A particle in a decomino

· · A B ·
· C D E F
G H I J ·

A to J are unit squares. Bound the lowest eigenvalue λ of the continuum −∇² in the lettered region, with ψ = 0 on its walls. Then bound the probabilities of some well-occupied squares.

Bounds, including those on probabilities, are rounded outwards (lower ones down, upper ones up). Gaps and the probabilities' ranges come from the printed bounds.

Enlarging the region lowers λ, so the enclosing 5×3 box gives λ ≥ π²(1/25 + 1/9) ≥ 1.491. Rounding it into a disc of the same area 10 also lowers it (Faber–Krahn), so λ ≥ 2.4048²π/10 ≥ 1.816. Along a wall-to-wall chord of length ℓ, the kinetic energy is at least π²/ℓ² per unit probability. Summed over the axis-parallel chords through a point, 1/ℓ² is 1/16 + 1/9 = 25/144 in D, E, I and J; 1/16 + 1/4 = 5/16 in C and H; 1/9 + 1/4 = 13/36 in A and B; 1/16 + 1 = 17/16 in F and G. So λ ≥ 25π²/144 ≥ 1.713.

The inscribed 2×3 rectangle ABDEIJ gives λ ≤ 13π²/36 ≤ 3.565. A better trial state mixes the normalized ground states of three rectangles, each extended by zero: u₁ on ABDEIJ (2×3, level 3.565), u₂ on CDEHIJ (3×2, level 3.565) and u₃ on CDEF (4×1, level 10.49). Where they overlap, (∫uᵢuⱼ, ∫∇uᵢ·∇uⱼ) is (0.656, 1.44) for u₁u₂; (0.607, 1.05) for u₁u₃; (0.534, 1.65) for u₂u₃. These are rounded to the safe side, and ψ = 10u₁ + 9u₂ + u₃ has ∫ψ² ≥ 321.832 and ∫|∇ψ|² ≤ 965.655, so λ ≤ 3.001.

Hersch's method gives each shared edge its own number p, and adds p∫ψ² over that edge to the energy on one side and −p∫ψ² on the other, which changes nothing in total. Each square then separates into intervals with these Robin coefficients at their ends (∞ at walls), and λ is at least the lowest square's level. The table gives each interval's two coefficients and its ground state, with rounded constants and coordinates measured within the square, and adds up the exact levels, each rounded down.

square | x ends: ground state | y ends: ground state | level ≥
A | (∞, 0.17): sin(1.67x) | (−1.12, ∞): sinh(0.607(1−y)) | 2.795 − 0.369 = 2.426
B | (−0.17, ∞): sin(1.45(1−x)) | (−0.9, ∞): sin(0.542(1−y)) | 2.115 + 0.294 = 2.409
C | (∞, −1.12): sinh(0.607x) | (0.16, ∞): sin(1.67(1−y)) | −0.369 + 2.777 = 2.408
D | (1.12, 0.26): cos(1.06x − 0.81) | (0.42, 1.12): cos(1.13y − 0.35) | 1.115 + 1.285 = 2.400
E | (−0.26, 2.75): sin(0.970(1−x) + 0.34) | (0.78, 0.9): cos(1.21y − 0.57) | 0.940 + 1.466 = 2.406
F | (−2.75, ∞): sinh(2.73(1−x)) | (∞, ∞): sin(πy) | −7.435 + 9.869 = 2.434
G | (∞, −2.75): sinh(2.73x) | (∞, ∞): sin(πy) | −7.435 + 9.869 = 2.434
H | (2.75, −0.61): sin(0.518x + 0.19) | (∞, −0.16): sin(1.46y) | 0.267 + 2.136 = 2.403
I | (0.61, 0.32): cos(0.920x − 0.59) | (∞, −0.42): sin(1.25y) | 0.846 + 1.551 = 2.397
J | (−0.32, ∞): sin(1.34(1−x)) | (∞, −0.78): sin(0.795y) | 1.783 + 0.631 = 2.414

Hence λ ≥ 2.397, set by I. Subdividing tightens this. Each row below uses the optimal p on its grid for the lower bound, and Rayleigh–Ritz with piecewise biquadratic functions for the upper one. Graded parts grow as 1:3:5:… from both ends.

parts per side | numbers p | functions | lower | upper | gap/upper | time
1 | 12 | 25 | 2.406 | 2.610 | 7.8% | 8 ms
2 equal | 64 | 129 | 2.470 | 2.586 | 4.5% | 20 ms
4 equal | 288 | 577 | 2.520 | 2.576 | 2.2% | 40 ms
8 equal | 1216 | 2433 | 2.546 | 2.572 | 1.0% | 0.1 s
8 graded | 1216 | 2433 | 2.557 | 2.570 | 0.51% | 0.1 s
16 graded | 4992 | 9985 | 2.5655 | 2.5691 | 0.14% | 0.7 s

The certificate's 2.397 closes 77% of the gap between Faber–Krahn's 1.816 and the upper bound 2.5691.

Add a potential ±v where the ground state has probability P. As a trial state it gives λ(±v) ≤ λ ± vP, so with λ ≤ 2.5691, Hersch's lower bounds on λ(+v) and λ(−v) confine P.

place | v | λ(+v) ≥ | λ(−v) ≥ | proved range of P | best trial state
D | 0.5 | 2.7296 | 2.3868 | 32.1% to 36.5% | 34.3%
E | 0.5 | 2.6650 | 2.4491 | 19.1% to 24.0% | 21.5%
I | 0.5 | 2.6387 | 2.4795 | 13.9% to 18.0% | 15.9%
J | 1 | 2.6269 | 2.4864 | 5.7% to 8.3% | 7.0%